Random springs in a harmonic square brush: the zero-point energy

Atoms of mass 1 on the infinite square brush (a square lattice of A sites, each with one B site hanging from it) have one displacement x each. An A site (1/2 of all) has 4 square bonds and 1 pendant bond, and a B site has 1 pendant bond. A bond costs ½K(x_i − x_j)², with K = 1 (square) and 1 (pendant). Independently, with probability 3/4, each pendant bond has its stiffness multiplied by 9.
Bound the quantum ground-state energy per atom, e, with ħ = 1.

Bounds and ranges, including those in percent, are rounded outwards (lower ends down, upper ends up). Gaps and other percentages come from the printed bounds.

Let ξ = 1 or 9 be the factor on a pendant bond's stiffness, so that ξ_k = ⟨ξᵏ⟩ = 7, 61, 547, 4921. With D the force-constant matrix in mass-weighted coordinates, e = ½ tr √D per atom. This is 0.7724716 to 0.7725031 if every ξ = 1, and 1.4418655 to 1.4419206 if every ξ = 9. It is jointly concave in the ξ's and, as a trace norm, jointly convex in their square roots. By Jensen's inequality, the uniform crystal with ξ = 7 gives e ≤ 1.320571, and that with ξ = 25/4 = ⟨√ξ⟩² gives e ≥ 1.270803. Raising one ξ lowers D^(−1/2), and with it the slope of e in any other, so e is also concave in the probability. Two pure domains thus give e ≥ 1/4 × 0.7724716 + 3/4 × 1.4418655 ≥ 1.274517.

At most μ₀ = 1 mode per atom can have ω > 0. The moments μ_k = tr Dᵏ per atom are sums over closed walks on the springs. Staying on one has the weight K(1/m_i + 1/m_j), and stepping to another at the same atom ±K/m. Using one pendant bond j times brings a factor ξ_j:
μ₁ = 2 + ξ₁ = 9
μ₂ = 10 + 4ξ₁ + 2ξ₂ = 160
μ₃ = 56 + 30ξ₁ + 12ξ₂ + 4ξ₃ = 3186
μ₄ = 338 + 224ξ₁ + 96ξ₂ + 4ξ₁² + 32ξ₃ + 8ξ₄ = 64830

Now 2e sums ω over the modes, and μ_k sums ω²ᵏ. By Hölder's inequality, e ≤ ½√(μ₀μ₁) ≤ 1.5000 and e ≥ ½√(μ₁³/μ₂) ≥ 1.0672. Polynomials that are nonnegative for ω ≥ 0 and have no odd power beyond ω, summed over the modes, do better:
(ω − 1.5)²(ω − 4.5)²(ω² + 12ω + 42.75) = ω⁶ − 51.75ω⁴ + 1189.6875ω² − 2916ω + 1947.796875 ≥ 0, so 5832e ≤ 1947.796875μ₀ + 1189.6875μ₁ − 51.75μ₂ + μ₃, or e ≤ 1.2965.
ω(ω − 2)²(ω − 5)²(59ω³ + 826ω² + 3971ω + 6860) = 59ω⁸ − 3522ω⁶ + 68219ω⁴ − 563300ω² + 686000ω ≥ 0, so 1372000e ≥ 563300μ₁ − 68219μ₂ + 3522μ₃ − 59μ₄, or e ≥ 1.1303.

Such polynomials with n double roots need the moments up to μ_2n, and the best roots are Gauss nodes. The moments are exact, from an expansion in the fluctuations of ξ with the listed number of terms.
n | μ_2n/μ_(2n−1) | terms | e ≥ | e ≤ | gap/upper bound | seconds from n − 1 to n
2 | 20.3 | 44 | 1.215 | 1.296 | 6.3% | 0.002
3 | 20.6 | 156 | 1.240 | 1.284 | 3.4% | 0.002
4 | 20.7 | 472 | 1.2629 | 1.2784 | 1.2% | 0.003
5 | 20.8 | 1392 | 1.2659 | 1.2767 | 0.85% | 0.005
6 | 20.9 | 4018 | 1.2703 | 1.2758 | 0.43% | 0.01
8 | 21.1 | 31364 | 1.27280 | 1.27522 | 0.19% | 0.1
10 | 21.3 | 235596 | 1.27356 | 1.27492 | 0.11% | 0.9
12 | 21.4 | 1728795 | 1.273939 | 1.274775 | 0.066% | 11
The moments haven't caught up with the lower bound from uniform crystals, and 1.274517 ≤ e ≤ 1.274775.

The random mixture lies at most 0.021% above two pure domains. At other probabilities, with n = 11 or the domains for the lower bound:
probability | μ₁ | μ₂ | e ≥ | e ≤ | excess over domains
0.1 | 3.8 | 35.2 | 0.839410 (domains) | 0.839660 | at most 0.030%
0.25 | 5 | 64 | 0.939820 (domains) | 0.940113 | at most 0.032%
0.5 | 7 | 112 | 1.10716 (domains) | 1.10750 | at most 0.030%
0.9 | 10.2 | 188.8 | 1.374926 (domains) | 1.375182 | at most 0.019%